Order of two Bloch levels at k = (1/2, 1/2, 1/2) in a base-centred orthorhombic lattice with space group Cccm

A particle in the infinite continuum has H = −∇² + V, with

V = −0.8 C₁ − 0.8 C₂ − 0.4 C₃
C₁ = cos x cos y
C₂ = sin x sin y cos z
C₃ = cos x cos y cos 2z

The coordinates are the phases bᵢ·r of the conventional cell's reciprocal basis, so ∇² = ∂x² + 0.75∂y² + 1.25∂z², with energies in units of ħ²b₁²/2m. Reciprocal vectors G = (h, j, l) have integer entries with h + j even, and |G|² = h² + 0.75j² + 1.25l².

At Bloch vector k = (1/2, 1/2, 1/2), sector A is odd under (x, y, z) → (−x, −y, −z) and (x, y, −z). Sector B is even under (x, y, −z), and odd under (−x, −y, −z). Bound their lowest levels, E_A and E_B, and Δ = E_B − E_A.

Bounds and percentage ranges are rounded outwards (lower limits down, upper ones up), and each term in a sum's upper bound is rounded up. Percentages, and bounds on Δ for this V, come from the printed numbers.

Term by term V ≥ −(0.8×1 + 0.8×1 + 0.4×1) = −2, and subdividing the cell proves V ≥ v = −1.21.

Sector A has symmetrized waves of kinetic energy 0.75, 2.25, 2.75, …, of which twelve are needed.

function | kinetic energy t | mean square
f₁ = cos(x/2 + y/2) sin(z/2) | 0.75 | 1/4
f₂ = cos(x/2 − 3y/2) sin(z/2) | 2.25 | 1/4
f₃ = cos(3x/2 − y/2) sin(z/2) | 2.75 | 1/4
f₄ = cos(x/2 + y/2) sin(3z/2) | 3.25 | 1/4
f₅ = cos(3x/2 + 3y/2) sin(z/2) | 4.25 | 1/4
f₆ = cos(x/2 − 3y/2) sin(3z/2) | 4.75 | 1/4
f₇ = cos(3x/2 − y/2) sin(3z/2) | 5.25 | 1/4
f₈ = cos(3x/2 + 3y/2) sin(3z/2) | 6.75 | 1/4
f₉ = cos(x/2 + y/2) sin(5z/2) | 8.25 | 1/4
f₁₀ = cos(x/2 − 3y/2) sin(5z/2) | 9.75 | 1/4
f₁₁ = cos(3x/2 − y/2) sin(5z/2) | 10.25 | 1/4
f₁₂ = cos(3x/2 + 3y/2) sin(5z/2) | 11.75 | 1/4

C₁f₁ = (1/4) f₁ + (1/4) f₂ + (1/4) f₃ + (1/4) f₅
C₂f₁ = (1/8) f₁ − (1/8) f₂ − (1/8) f₃ − (1/8) f₄ + (1/8) f₅ + (1/8) f₆ + (1/8) f₇ − (1/8) f₈
C₃f₁ = −(1/8) f₄ − (1/8) f₆ − (1/8) f₇ − (1/8) f₈ + (1/8) f₉ + (1/8) f₁₀ + (1/8) f₁₁ + (1/8) f₁₂
Vf₁ = −0.3 f₁ − 0.1 f₂ − 0.1 f₃ + 0.15 f₄ − 0.3 f₅ − 0.05 f₆ − 0.05 f₇ + 0.15 f₈ − 0.05 f₉ − 0.05 f₁₀ − 0.05 f₁₁ − 0.05 f₁₂

So f₁ has energy θ = 0.75 − 0.3 = 0.45, and squared couplings (after normalization) w₂ = 0.1² = 0.01, w₃ = 0.1² = 0.01, w₄ = 0.15² = 0.0225, w₅ = 0.3² = 0.09, w₆ = 0.05² = 0.0025, w₇ = 0.05² = 0.0025, w₈ = 0.15² = 0.0225, w₉ = 0.05² = 0.0025, w₁₀ = 0.05² = 0.0025, w₁₁ = 0.05² = 0.0025 and w₁₂ = 0.05² = 0.0025. Orthogonal to f₁, H ≥ t + v ≥ 2.25 − 1.21 = 1.04. By the Schur complement, any E below 1.04 with Σ w/(t + v − E) ≤ θ − E is a lower bound. At E = 0.371 the sum is 0.01/0.669 + 0.01/1.169 + 0.0225/1.669 + 0.09/2.669 + 0.0025/3.169 + 0.0025/3.669 + 0.0225/5.169 + 0.0025/6.669 + 0.0025/8.169 + 0.0025/8.669 + 0.0025/10.169 ≤ 0.0150 + 0.0086 + 0.0135 + 0.0338 + 0.0008 + 0.0007 + 0.0044 + 0.0004 + 0.0004 + 0.0003 + 0.0003 = 0.0782, and θ − E = 0.079, so E_A ≥ 0.371. Temple's inequality, with variance Σw = 0.17 and the second level at least 1.04, gives 0.45 − 0.17/0.59 ≥ 0.161. V averages 0 in f₅, so f₁ + u f₅ has energy (0.45 − 0.6 u + 4.25 u²)/(1 + u²), and u = 0.078 gives E_A ≤ 0.427.

Sector B starts at t = 0.75, 2.25, 2.75, …, of which twelve are needed.

function | t | mean square
g₁ = sin(x/2 + y/2) cos(z/2) | 0.75 | 1/4
g₂ = sin(x/2 − 3y/2) cos(z/2) | 2.25 | 1/4
g₃ = sin(3x/2 − y/2) cos(z/2) | 2.75 | 1/4
g₄ = sin(x/2 + y/2) cos(3z/2) | 3.25 | 1/4
g₅ = sin(3x/2 + 3y/2) cos(z/2) | 4.25 | 1/4
g₆ = sin(x/2 − 3y/2) cos(3z/2) | 4.75 | 1/4
g₇ = sin(3x/2 − y/2) cos(3z/2) | 5.25 | 1/4
g₈ = sin(3x/2 + 3y/2) cos(3z/2) | 6.75 | 1/4
g₉ = sin(x/2 + y/2) cos(5z/2) | 8.25 | 1/4
g₁₀ = sin(x/2 − 3y/2) cos(5z/2) | 9.75 | 1/4
g₁₁ = sin(3x/2 − y/2) cos(5z/2) | 10.25 | 1/4
g₁₂ = sin(3x/2 + 3y/2) cos(5z/2) | 11.75 | 1/4

C₁g₁ = −(1/4) g₁ − (1/4) g₂ + (1/4) g₃ + (1/4) g₅
C₂g₁ = (1/8) g₁ − (1/8) g₂ + (1/8) g₃ + (1/8) g₄ − (1/8) g₅ − (1/8) g₆ + (1/8) g₇ − (1/8) g₈
C₃g₁ = −(1/8) g₄ − (1/8) g₆ + (1/8) g₇ + (1/8) g₈ − (1/8) g₉ − (1/8) g₁₀ + (1/8) g₁₁ + (1/8) g₁₂
Vg₁ = 0.1 g₁ + 0.3 g₂ − 0.3 g₃ − 0.05 g₄ − 0.1 g₅ + 0.15 g₆ − 0.15 g₇ + 0.05 g₈ + 0.05 g₉ + 0.05 g₁₀ − 0.05 g₁₁ − 0.05 g₁₂

Here θ = 0.75 + 0.1 = 0.85, and w₂ = 0.3² = 0.09, w₃ = 0.3² = 0.09, w₄ = 0.05² = 0.0025, w₅ = 0.1² = 0.01, w₆ = 0.15² = 0.0225, w₇ = 0.15² = 0.0225, w₈ = 0.05² = 0.0025, w₉ = 0.05² = 0.0025, w₁₀ = 0.05² = 0.0025, w₁₁ = 0.05² = 0.0025 and w₁₂ = 0.05² = 0.0025. E must stay below 2.25 − 1.21 = 1.04. At E = 0.54 the sum is 0.09/0.5 + 0.09/1 + 0.0025/1.5 + 0.01/2.5 + 0.0225/3 + 0.0225/3.5 + 0.0025/5 + 0.0025/6.5 + 0.0025/8 + 0.0025/8.5 + 0.0025/10 ≤ 0.180 + 0.090 + 0.002 + 0.004 + 0.008 + 0.007 + 0.001 + 0.001 + 0.001 + 0.001 + 0.001 = 0.296, and θ − E = 0.31, so E_B ≥ 0.54. Temple's inequality, with variance Σw = 0.25, gives 0.85 − 0.25/0.19 ≥ −0.47. V averages 0 in g₂, so g₁ + u g₂ has energy (0.85 + 0.6 u + 2.25 u²)/(1 + u²), and u = −0.21 gives E_B ≤ 0.79.

So far 0.113 ≤ Δ ≤ 0.419, which already puts A lower. Now let P project on a sector's n functions of least kinetic energy, listed above or not. Ritz's upper bound ignores the rest. Schur's lower bound keeps the couplings to them, but lowers V to −1.21 among them. Aronszajn's lowers W = V + 1.21 ≥ 0 to WP(PWP)⁻¹PW, and also bounds the second level, which Temple's inequality needs.

sector | n | Ritz (upper) | Schur | Aronszajn | Temple | (upper − best lower)/splitting | time
A | 1 | 0.450 | 0.372 | 0.378 | 0.172 | 22% | 4 ms
A | 3 | 0.439 | 0.385 | 0.388 | 0.343 | 15% | 4 ms
A | 8 | 0.4055 | 0.3988 | 0.3989 | 0.3821 | 2.0% | 5 ms
A | 18 | 0.40050 | 0.39977 | 0.39978 | 0.39633 | 0.22% | 6 ms
A | 40 | 0.3998503 | 0.3998450 | 0.3998451 | 0.3997954 | 0.0016% | 10 ms
B | 1 | 0.85 | 0.55 | 0.59 | 0.13 | 79% | 4 ms
B | 3 | 0.751 | 0.721 | 0.722 | 0.685 | 8.8% | 4 ms
B | 8 | 0.7327 | 0.7300 | 0.7301 | 0.7209 | 0.79% | 5 ms
B | 18 | 0.73102 | 0.73044 | 0.73045 | 0.72750 | 0.17% | 6 ms
B | 40 | 0.7305058 | 0.7305035 | 0.7305035 | 0.7304784 | 0.00070% | 9 ms

Hence 0.3306532 ≤ Δ ≤ 0.3306607, and A is lower. Among all the levels at this k (uncertified), E_A is band 1 and E_B is band 3.

First-order perturbation theory gives Δ = 0.4. Second order gives 0.45 − 0.01/1.5 − 0.01/2 − 0.0225/2.5 − 0.09/3.5 − 0.0025/4 − 0.0025/4.5 − 0.0225/6 − 0.0025/7.5 − 0.0025/9 − 0.0025/9.5 − 0.0025/11 ≈ 0.3976 for A, which is provably too low, by about 0.68% of |Δ|. For B it gives 0.85 − 0.09/1.5 − 0.09/2 − 0.0025/2.5 − 0.01/3.5 − 0.0225/4 − 0.0225/4.5 − 0.0025/6 − 0.0025/7.5 − 0.0025/9 − 0.0025/9.5 − 0.0025/11 ≈ 0.7290, which is provably too low, by 0.45% to 0.46% of |Δ|.

By Hellmann–Feynman, ⟨C⟩ is a level's slope in that term's amplitude. The means in the converged states are uncertified, and the last column is proved.

term | mean in f₁ | in state A | in g₁ | in state B | Δ without the term
C₁ | 1/4 | 0.34 | −1/4 | −0.07 | [0.00210, 0.00211]
C₂ | 1/8 | 0.14 | 1/8 | 0.23 | [0.401, 0.402]
C₃ | 0 | 0.03 | 0 | 0.01 | [0.326, 0.327]